The best order of 6 unequal inverse-square repellers in a linear harmonic trap

6 classical particles move on the x axis: 1 of kind A (charge q = 2, trap energy 0.5x²), 3 of kind B (charge q = 3, trap energy 0.5x²), 1 of kind C (charge q = 4, trap energy 0.5x²) and 1 of kind D (charge q = 6, trap energy 0.5x²). A pair at distance r adds qq′/r². Find the order in the ground state, and enclose its energy E₀.

Bounds, including the cost of other orders, are rounded outwards (lower ones down, upper ones up), and the closest rival's energy down and its slack up. Percentages come from the printed bounds.

Clusters first. Write each trap energy as kx²/2. The k total 6, so Lagrange's identity bounds the trap energy below by Σ_pairs kk′r²/12, and each pair can be minimized alone.
pair | number | energy | best r | minimum
AB | 3 | (1/12)r² + 6/r² | 2.913 | 1.4142
AC | 1 | (1/12)r² + 8/r² | 3.13 | 1.6330
AD | 1 | (1/12)r² + 12/r² | 3.464 | 2.0000
BB | 3 | (1/12)r² + 9/r² | 3.224 | 1.7321
BC | 3 | (1/12)r² + 12/r² | 3.464 | 2.0000
BD | 3 | (1/12)r² + 18/r² | 3.834 | 2.4495
CD | 1 | (1/12)r² + 24/r² | 4.12 | 2.8284
So E₀ ≥ 29.24. The sum of a triple's three such pair energies has the minimum (certified as below) BAB 5.339 (×3), BAC 5.816 (×3), BAD 6.618 (×3), CAD 7.178 (×1), BBB 6.364 (×1), BBC 6.910 (×3), BBD 7.822 (×3), CBD 8.443 (×3). Each pair lies in 4 triples, and dividing the total by 4 gives E₀ ≥ 34.09. The 15 clusters of 4, divided by 6, give 38.74. The 6 clusters of 5, divided by 4, give 42.68.

In a fixed order each pair energy is convex in x′ − x, so it lies above its tangent at trial positions, a constant force 2qq′/r³. The particles then decouple. With G the net force on one from the others, minimizing kx²/2 − Gx gives E ≥ E_trial − Σ (kx − G)²/(2k) for that whole order. Take CBBABD at −4.176, −2.238, −0.675, 0.682, 2.096, 4.311. For each later particle, a row gives the distance, the pair energy and the force on that particle.
C₁ | 1.938, 3.19502, 3.29724 | 3.501, 0.97903, 0.55929 | 4.858, 0.33898, 0.13956 | 6.272, 0.30505, 0.09727 | 8.487, 0.3332, 0.07852
B₂ | 1.563, 3.68404, 4.71407 | 2.92, 0.7037, 0.48198 | 4.334, 0.47914, 0.22111 | 6.549, 0.41968, 0.12817
B₃ | 1.357, 3.2583, 4.80222 | 2.771, 1.17211, 0.84599 | 4.986, 0.72405, 0.29043
A₄ | 1.414, 3.00091, 4.24456 | 3.629, 0.91119, 0.50217
B₅ | 2.215, 3.66881, 3.31269
particle | G | kx | slack
C₁ | −4.17188 | −4.176 | 8.5×10⁻⁶
B₂ | −2.24809 | −2.238 | 5.1×10⁻⁵
B₃ | −0.66528 | −0.675 | 4.7×10⁻⁵
A₄ | 0.67703 | 0.682 | 1.2×10⁻⁵
B₅ | 2.09624 | 2.096 | 2.9×10⁻⁸
D₆ | 4.31198 | 4.311 | 4.8×10⁻⁷
The rows' pair energies sum to 5.15128 + 5.28656 + 5.15446 + 3.9121 + 3.66881, and the trap adds 23.17315. The minimum for CBBABD is therefore in [46.34624, 46.34637].

trial for CBBABD | lower | upper | gap/E₀
equal spacing 1.7 from −4.25, matched to the equilibrium | 8 | 49 | 88%
equilibrium rounded to 0.1 | 45.0 | 46.4 | 3.0%
equilibrium rounded to 0.01 | 46.324 | 46.348 | 0.052%
equilibrium rounded to 0.001 | 46.34624 | 46.34637 | 0.00028%
Measured from the final upper bound, the cluster bounds leave 37%, 26%, 16% and 7.9%.

The closest rival, CBABBD, taken at −4.13, −2.19, −0.78, 0.58, 2.15, 4.36, has the unbalanced forces 0.0123, 0.0011, 0.0621, −0.0507, −0.0398, 0.0251, so it can't go below its energy less its slack, 46.3762 − 0.0044 = 46.3718. Certifying all 60 orders (up to reflection) at their equilibria, in interval arithmetic, took 0.1 s. The table has the lowest 14 and the highest two.
rank | order | spacings | E, at least
1 | CBBABD | 1.94, 1.56, 1.36, 1.41, 2.22 | 46.34636
2 | CBABBD | 1.94, 1.41, 1.35, 1.57, 2.21 | 46.3759
3 | CBBBAD | 1.93, 1.56, 1.51, 1.40, 2.04 | 46.830
4 | CABBBD | 1.77, 1.39, 1.51, 1.57, 2.21 | 46.940
5 | BCABBD | 1.89, 1.53, 1.36, 1.57, 2.21 | 47.49
6 | BCBABD | 1.88, 1.69, 1.36, 1.41, 2.21 | 47.51
7 | BBBACD | 1.76, 1.56, 1.36, 1.54, 2.36 | 47.63
8 | BBABCD | 1.76, 1.40, 1.35, 1.70, 2.36 | 47.73
9 | BBCABD | 1.75, 1.68, 1.47, 1.41, 2.21 | 47.97
10 | BCBBAD | 1.88, 1.69, 1.51, 1.40, 2.03 | 48.01
11 | BBACBD | 1.76, 1.41, 1.47, 1.69, 2.21 | 48.06
12 | BABBCD | 1.60, 1.38, 1.51, 1.70, 2.35 | 48.37
13 | BBBCAD | 1.75, 1.55, 1.63, 1.52, 2.04 | 48.50
14 | BBCBAD | 1.75, 1.68, 1.63, 1.40, 2.03 | 48.51
59 | ABDCBB | 1.51, 1.85, 1.96, 1.66, 1.73 | 54.80
60 | ABCDBB | 1.51, 1.65, 1.96, 1.86, 1.73 | 54.85
The first equilibrium's energy is at most 46.34637. So 46.34636 ≤ E₀ ≤ 46.34637, and the ground state is CBBABD. Any inequivalent order costs at least 0.029 more, about 0.063% of E₀.